Rydberg blockade on a 26-site patch of the honeycomb lattice, at detuning Δ = 1.5

26 atoms sit on a triangular grid of spacing 1 (dots are empty):
   .   1   .   2   3
 4   .   5   6   .   7
   8   9   .  10  11
12   .  13  14   .  15
  16  17   .  18  19
20   .  21  22   .  23
   .  24   .  25  26
A radius of 2.3 blockades 107 pairs. No such pair may be doubly excited. In units of half the Rabi frequency, H = −Σ σˣᵢ − Δk on the allowed configurations, where k counts excited atoms and Δ = 1.5. Bound the lowest energy E₀.

Bounds, including those on Hψ/ψ, ⟨k⟩ and the cliques' levels, are rounded outwards (lower ones down, upper ones up). Widths come from the printed bounds.

Keeping the blockade only inside the cliques {1,4,5,8,9}, {2,3,6,7,10,11}, {12,13}, {14,15}, {16,17,20,21,24}, {18,19,22,23,25,26} enlarges the space, which can only lower the energy. Each clique is then a superatom whose drive grows as √size, with lowest level −(1.5 + √(2.25 + 4×6))/2 > −3.312, −(1.5 + √(2.25 + 4×5))/2 > −3.109 and −(1.5 + √(2.25 + 4×2))/2 > −2.351, so E₀ ≥ −2×3.312 − 2×3.109 − 2×2.351 = −17.544.

Off-diagonal elements are ≤ 0, so E₀ ≥ min Hψ/ψ for any ψ > 0 (Barta). The N(k) configurations with k excitations leave at most F(k) atoms free to be excited. Take ψ = 0.68ᵏ. Then Hψ/ψ (last column) is lowest for an excited set that leaves the most free:
k | N | such a set | its free atoms | F | −k/0.68 − 1.5k − 0.68F ≥
0 | 1 | {} | {1…26} | 26 | −17.68
1 | 26 | {3} | {1,4,5,8,9,12…26} | 20 | −16.58
2 | 218 | {1,3} | {12…26} | 15 | −16.15
3 | 714 | {3,15,26} | {1,4,5,8,9,12,13,16,17,20,21,24} | 12 | −17.08
4 | 855 | {1,3,15,26} | {12,13,16,17,20,21,24} | 7 | −16.65
5 | 275 | {1,3,12,14,24} | {23,26} | 2 | −16.22
6 | 17 | {1,3,12,14,23,24} | {} | 0 | −17.83
So this ψ gives E₀ ≥ −17.83. From above, ψ = 0.65ᵏ weights the rows by N×0.4225ᵏ ≈ 1, 11.0, 38.9, 53.8, 27.2, 3.70, 0.0967. The unrounded weights give ⟨k⟩ ≥ 2.786, so E₀ ≤ −(1.5 + 2/0.65)⟨k⟩ ≤ −12.75.

Now let ψ be any function of k. Barta gives E₀ ≥ −16.66 if every ratio r(k) = ψ(k+1)/ψ(k) has F(k)r(k) ≤ 16.66 − 1.5k − k/r(k−1). Rounding each down:
  r(0) = 16.66/26 → 0.64
  r(1) = (16.66 − 1.5 − 1/0.64)/20 → 0.679
  r(2) = (16.66 − 3 − 2/0.679)/15 → 0.714
  r(3) = (16.66 − 4.5 − 3/0.714)/12 → 0.663
  r(4) = (16.66 − 6 − 4/0.663)/7 → 0.66
  r(5) = (16.66 − 7.5 − 5/0.66)/2 → 0.792
and finally 16.66 − 9 − 6/0.792 ≈ 0.084 ≥ 0. This is a tridiagonal eigenproblem with squared off-diagonals (k+1)F(k) = 26, 40, 45, 48, 35, 12. Rayleigh's upper bound replaces F(k) by its mean (k+1)N(k+1)/N(k), giving 26, 2²×218/26 ≈ 33.5, 3²×714/218 ≈ 29.5, 4²×855/714 ≈ 19.2, 5²×275/855 ≈ 8.04, 6²×17/275 ≈ 2.23.

Or each excited atom brings its own factor:
atoms | neighbours | factor | true occupation ≈
3, 26 | 3: {2,6,7,10,11} | 0.75 | 0.49
4, 20 | 4: {1,5,8,9,12} | 0.84 | 0.24
1, 24 | 1: {2,4,5,6,8,9} | 0.84 | 0.29
7, 23 | 7: {2,3,6,10,11,15} | 0.75 | 0.06
2, 25 | 2: {1,3,5,6,7,10,11} | 0.75 | 0.09
12 | 12: {4,8,9,13,16,17,20} | 1.08 | 0.21
15 | 15: {7,10,11,14,18,19,23} | 1.11 | 0.49
8, 16 | 8: {1,4,5,9,12,13,16,17} | 0.33 | 0.03
5, 21 | 5: {1,2,4,6,8,9,10,13,14} | 0.71 | 0.07
11, 19 | 11: {2,3,6,7,10,14,15,18,19} | 0.27 | 0.02
6, 22 | 6: {1,2,3,5,7,9,10,11,13,14} | 0.54 | 0.02
9, 17 | 9: {1,4,5,6,8,10,12,13,14,16,17} | 0.28 | 0.02
10, 18 | 10: {2,3,5,6,7,9,11,13,14,15,18,19} | 0.25 | 0.01
13 | 13: {5,6,8,9,10,12,14,16,17,18,21,22} | 0.75 | 0.26
14 | 14: {5,6,9,10,11,13,15,17,18,19,21,22} | 0.77 | 0.09
Of the 2106 configurations, none is worse than the first of these three:
  {1,10,12,21,23} excited, none free: −7.5 − 1/0.84 − 1/0.25 − 1/1.08 − 1/0.71 − 1/0.75 ≥ −16.359
  {3,5,12,18,24} excited, none free: −7.5 − 1/0.75 − 1/0.71 − 1/1.08 − 1/0.25 − 1/0.84 ≥ −16.359
  {3,9,15,20,22} excited, none free: −7.5 − 1/0.75 − 1/0.28 − 1/1.11 − 1/0.84 − 1/0.54 ≥ −16.348
So E₀ ≥ −16.359, against −17.83 with one factor.

Barta's and Rayleigh's bounds, each optimized separately, with parameters counted after symmetry and widths relative to the 4.674 that driving provably gains below −9:
  ψ(k), from the two tridiagonal eigenvalues (6 parameters): [−16.6524, −12.8736], 81%
  a factor per excited atom (15 parameters): [−16.3077, −13.5105], 60%
  × a function of k (20 parameters): [−15.2545, −13.5519], 36%
  × a factor per free atom (34 parameters, 0.2 s): [−14.1812, −13.6514], 11%
  × pair factors at distance 2 in the blockade graph (94 parameters, 1 s): [−13.9608, −13.6611], 6.4%
  eigenvector (all 2106 configurations): [−13.6741, −13.6740]

Eigenvectors also give E₀ ≥ −12.7951 at Δ = 1.25 and −14.6546 at 1.75. By concavity in Δ, the ground state's ⟨k⟩ lies between 4(13.674 − 12.7951) = 3.5156 and 4(14.6546 − 13.674) = 3.9224.